Bosons with density-assisted hopping on the two-leg ladder at filling 1

Each site of the infinite two-leg ladder holds any number of bosons, n = b†b. A site has 2 leg bonds and 1 rung bond.
H = −Σ_leg K_ij − Σ_rung K_ij + Σ u_i, with K_ij = b_i†b_j + b_i†(n_i + n_j)b_j + h.c. and u = 15n(n − 1).
Bound e, the lowest energy per site at mean density ⟨n⟩ = 1.

Bounds and percentage ranges are rounded outwards (lower ends down, upper ends up). Gaps and other percentages come from the printed numbers.

Anderson's bound writes H as a sum of overlapping cluster Hamiltonians h, each at least its lowest level. Single bonds need no chemical potential here. Each h conserves N = Σ n, so small N can be diagonalized (levels at or near the minimum are rounded down, to certified floors). For the tail of large N, h is bounded by a sum of one-site floors, since K_ij ≤ κ_i + κ_j with κ = 2n².
A leg bond has h = −K₁₂ + (1/3)(u₁ + u₂). On |1, 1⟩, |2, 0⟩ (symmetrized) it is [0, −4; −4, 10]. For N = 0…2 the lowest levels are 0, −1, −1.4032. For whole n the floor is 3n² − 5n ≥ 3n − 5 on each end, so h ≥ 3N − 10, which is at least −1 from N = 3 on.
A rung bond has the same h as a leg bond.
So e ≥ −1.4032 + 1/2 × (−1.4032) ≥ −2.105.

For the star of bonds around a site, let h be 0.67u − 5.69n at the centre, plus the mean of 0.22u + 0.17n − K over its 2 leg neighbours, plus 0.11u + 0.08n − 0.5K for its rung neighbour. For N = 0…9 the lowest levels are 0, −5.817, −6.361, −6.695, −6.7355, −5.566, −3.817, −1.508, 1.425, 5.02. For whole n the floor is 7.05n² − 15.74n ≥ 2n − 10.69 on the centre, 0.65n² − 1.565n ≥ 2n − 4.845 on each of 2 tips and 0.65n² − 1.57n ≥ 2n − 4.86 on one tip, so h ≥ 2N − 25.24, which is at least −5.24 from N = 10 on. The stars add up to H with u replaced by u − 5.44n, so e ≥ 5.44 − 6.7355 ≥ −1.296.

Trial states bound e from above. The best Gutzwiller product of one-site states that was found has probabilities P(0), P(1), … ≈ 0.075, 0.851, 0.072, 0.002, <0.001, … with |⟨b⟩| = 0.62. From its unrounded amplitudes, on-site energy 2.317 and hopping −2.62 give e ≤ −0.303. Products of clusters of 2 sites, holding all the rung bonds, give −0.430. A pair gas starts from n = 1 everywhere, with energy 0. Exciting a bond to (|2, 0⟩ + |0, 2⟩)/√2 costs Δ = 30, with matrix element τ = 4 on leg and rung bonds. Let ψ be the square root of a distribution that excites disjoint bonds with weight y² each, y = 0.12. As ψ ≥ 0 and no off-diagonal element of H is positive, other hops can be dropped, and a bond that is excited with probability w adds at most w(Δ − 2τ/y). The monomer–dimer recursion gives w ≥ 0.01344. With 1 and 1/2 bonds per site that adds at most −0.739, so e ≤ −0.739. Matrix-product states of bond dimension 2, 4, 8 and 12 give −0.568, −0.842, −0.943 and −0.948.

In the table, a cluster's bonds first have equal weights within a class, each with its share of its ends. Then each u, n and bond gets its own weight. The chemical potential is optimized for every entry. Sectors up to the listed N are certified one by one, on symmetric states, which hold the lowest level by Perron–Frobenius. A double star is a bond and every bond that touches it. 'With all neighbours' adds every adjacent site, and all bonds among them. A ball of radius 2 has the sites within two steps of one, and their bonds. An asterisk means that the tail's floor is reached, so a higher N could do better. Gaps from the reweighted bounds to −0.948 are relative to T = 2.27, the size of the hopping energy in the matrix-product state.
clusters | sites | N ≤ | states in the largest sector | e ≥ (equal) | e ≥ (reweighted) | gap | seconds
bonds | 2, 2 | 24 | 13 | −2.105 | −2.105 | 51% | 0.1
stars | 4 | 9 | 125 | −1.376 | −1.296 | 15% | 0.3
4-rings | 4 | 8 | 45 | −1.450 | −1.450 | 22% | 0.03
double stars | 6, 6 | 17 | 13167 | −1.250 | −1.129 | 8.0% | 7
two 4-rings on one bond | 6 | 13 | 2184 | −1.193 | −1.123 | 7.7% | 0.7
bonds with all neighbours | 6, 6 | 17 | 13167 | −1.205 | −1.120* | 7.6% | 7
balls of radius 2 | 8 | 17 | 173547 | −1.120 | −1.048* | 4.4% | 100
4-rings with all neighbours | 8 | 17 | 86526 | −1.113 | −1.032* | 3.7% | 33

For the 4-rings with all neighbours, leaving the weights of n, of u or of the bonds unoptimized gives −1.081, −1.107 or −1.111. With all weights free, also making equivalent sites agree on every P(n) up to n = 4 gives −1.028. Thus −1.028 ≤ e ≤ −0.948, and the Gutzwiller bound is too high by 28% to 32% of T.

With the hopping scaled by s, using reweighted two 4-rings on one bond:
s | e ≥ | Gutzwiller e ≤ | its largest |⟨b⟩|
1/4 | −0.053 | 0.000 | 0
1/2 | −0.227 | 0.000 | 0
3/4 | −0.563 | 0.000 | 0
5/4 | −1.961 | −1.195 | 0.79
As e is concave in s, the true hopping energy at s = 1 is at least (−1.961 + 0.948)/0.25 = −4.052 and at most (−0.948 + 0.563)/0.25 = −1.54.